An SU(N) antiferromagnet on a graph of six sites and eleven bonds

Each site has one of N colours A, B, …, and Pᵢⱼ swaps two sites. Enclose the lowest eigenvalue E₀ of
  (a) H = P₁₂ + P₁₃ + P₁₄ + P₁₅ + P₂₅ + P₂₆ + P₃₅ + P₃₆ + P₄₅ + P₄₆ + P₅₆, with N = 3
  (b) H = 2P₁₂ + 2P₁₃ + 2P₁₄ + 4P₁₅ + 3P₂₅ + 2P₂₆ + 3P₃₅ + 2P₃₆ + 3P₄₅ + 2P₄₆ + 4P₅₆, with N = 4
  (c) H = 4P₁₂ + 4P₁₃ + P₁₄ + P₁₅ + 3P₂₅ + P₂₆ + 3P₃₅ + 4P₃₆ + 3P₄₅ + 4P₄₆ + P₅₆, with N = 3

Bounds are rounded outwards (lower ones down, upper ones up). Percentages come from the rounded numbers as printed.

(a) Each swap is ±1, so E₀ ≥ −11. A group of sites is classified by Young diagrams of at most N rows, written by their row lengths. The sum of the swaps of a new site with the group equals the content of the new box, its column minus its row (Jucys and Murphy). Too few colours forbid the lowest contents. The swaps of two new sites with a group add up to their two contents minus their own swap, which must be 1 if their boxes share a row and −1 if they share a column. Split H into the left sides of
  P₁₂ + P₁₃ + P₁₄ + P₂₆ + P₃₆ + P₄₆ ≥ −3: adding 1 and 6 to {2, 3, 4} gives at least 1 + 2 − 1 from (1, 1, 1), 0 − 2 − 1 from (2, 1), −1 + 0 − 1 from (3)
  P₁₅ + P₂₅ + P₃₅ + P₄₅ + P₅₆ ≥ −2: site 5's box has content at least 1 − N = −2
So E₀ ≥ −5.

For an upper bound, take the antisymmetric states of colours ABC on sites 1, 2 and 3; ABC on sites 4, 5 and 6. A swap is −1 within a group, and between groups its mean is the chance that the two colours agree. So ⟨H⟩ = −1 − 1 + 1/3 + 1/3 + 1/3 + 1/3 + 1/3 + 1/3 − 1 − 1 − 1 = −3.

Hence −5 ≤ E₀ ≤ −3, a gap of 30% of the trial energy's depth below the spectrum's mean (at 11/3). Numerically (uncertified) E₀ ≈ −4.0000, so the lower bound has 50% of the slack.

(b) Each swap is ±1, so E₀ ≥ −29. Split H into the left sides of
  (1/3)(P₁₂ + P₁₃ + P₁₄ + P₂₅ + P₃₅ + P₄₅) ≥ −4/3: adding 1 and 5 to {2, 3, 4} gives at least 1 − 3 − 1 from (1, 1, 1), −2 − 3 + 1 from (2, 1), −1 + 0 − 1 from (3)
  (5/3)(P₁₂ + P₁₃ + P₁₄ + P₁₅ + P₂₆ + P₃₆ + P₄₆ + P₅₆) ≥ −20/3: adding 1 and 6 to {2, 3, 4, 5} gives at least 1 + 2 − 1 from (1, 1, 1, 1), 0 − 3 − 1 from (2, 1, 1), −2 − 1 − 1 from (2, 2), −2 − 3 + 1 from (3, 1), −1 + 0 − 1 from (4)
  (1/3)(P₂₅ + P₃₅ + P₄₅ + P₂₆ + P₃₆ + P₄₆) ≥ −4/3: adding 5 and 6 to {2, 3, 4} gives at least 1 − 3 − 1 from (1, 1, 1), −2 − 3 + 1 from (2, 1), −1 + 0 − 1 from (3)
  (7/3)(P₁₅ + P₂₅ + P₃₅ + P₄₅ + P₅₆) ≥ −7: site 5's box has content at least −3
The shared terms add up: 1/3 + 5/3 = 2 for P₁₂, P₁₃, P₁₄; 1/3 + 1/3 + 7/3 = 3 for P₂₅, P₃₅, P₄₅; 5/3 + 7/3 = 4 for P₁₅, P₅₆; 5/3 + 1/3 = 2 for P₂₆, P₃₆, P₄₆. So E₀ ≥ −49/3 ≥ −16.3334.

For an upper bound, take the antisymmetric states of colours ABCD on sites 1, 2, 3 and 5; AB on sites 4 and 6. So ⟨H⟩ = 2·(−1) + 2·(−1) + 2·(1/4) + 4·(−1) + 3·(−1) + 2·(1/4) + 3·(−1) + 2·(1/4) + 3·(1/4) + 2·(−1) + 4·(1/4) = −51/4 = −12.75.

Hence −16.3334 ≤ E₀ ≤ −12.75, a gap of 18% of the trial energy's depth below the spectrum's mean (at 29/4). Numerically E₀ ≈ −16.0000, so the upper bound has 91% of the slack.

(c) Each swap is ±1, so E₀ ≥ −29. Split H into the left sides of
  (3/2)(P₁₂ + P₁₃ + P₂₅ + P₃₅) ≥ −3: adding 1 and 5 to {2, 3} gives at least 1 − 2 − 1 from (1, 1), −1 + 0 − 1 from (2)
  (1/2)(P₁₂ + P₁₃ + P₂₆ + P₃₆) ≥ −1: adding 1 and 6 to {2, 3} gives at least 1 − 2 − 1 from (1, 1), −1 + 0 − 1 from (2)
  P₁₂ + P₁₄ + P₂₅ + P₄₅ ≥ −2: adding 1 and 5 to {2, 4} gives at least 1 − 2 − 1 from (1, 1), −1 + 0 − 1 from (2)
  P₁₃ + P₁₄ + P₃₆ + P₄₆ ≥ −2: adding 1 and 6 to {3, 4} gives at least 1 − 2 − 1 from (1, 1), −1 + 0 − 1 from (2)
  P₁₂ + P₁₃ + P₁₅ ≥ −2: site 1's box has content at least −2
  (1/2)(P₂₅ + P₂₆ + P₄₅ + P₄₆) ≥ −1: adding 2 and 4 to {5, 6} gives at least 1 − 2 − 1 from (1, 1), −1 + 0 − 1 from (2)
  (3/2)(P₃₅ + P₃₆ + P₄₅ + P₄₆) ≥ −3: adding 3 and 4 to {5, 6} gives at least 1 − 2 − 1 from (1, 1), −1 + 0 − 1 from (2)
  P₃₆ + P₄₆ + P₅₆ ≥ −2: site 6's box has content at least −2
  −P₁₄ ≥ −1
Here −1 + 1 + 1 = 1 for P₁₄; 3/2 + 1/2 + 1 + 1 = 4 for P₁₂, P₁₃; 3/2 + 1 + 1/2 = 3 for P₂₅; 3/2 + 3/2 = 3 for P₃₅; 1/2 + 1/2 = 1 for P₂₆; 1/2 + 1 + 3/2 + 1 = 4 for P₃₆; 1 + 1/2 + 3/2 = 3 for P₄₅; 1 + 1/2 + 3/2 + 1 = 4 for P₄₆. So E₀ ≥ −17.

For an upper bound, take the antisymmetric states of colours ABC on sites 1, 2 and 3; ABC on sites 4, 5 and 6. So ⟨H⟩ = 4·(−1) + 4·(−1) + 1/3 + 1/3 + 3·(1/3) + 1/3 + 3·(1/3) + 4·(1/3) + 3·(−1) + 4·(−1) − 1 = −35/3 ≤ −11.6666.

Hence −17 ≤ E₀ ≤ −11.6666, a gap of 25% of the trial energy's depth below the spectrum's mean (at 29/3). Numerically E₀ ≈ −13.7920, so the lower bound has 60% of the slack.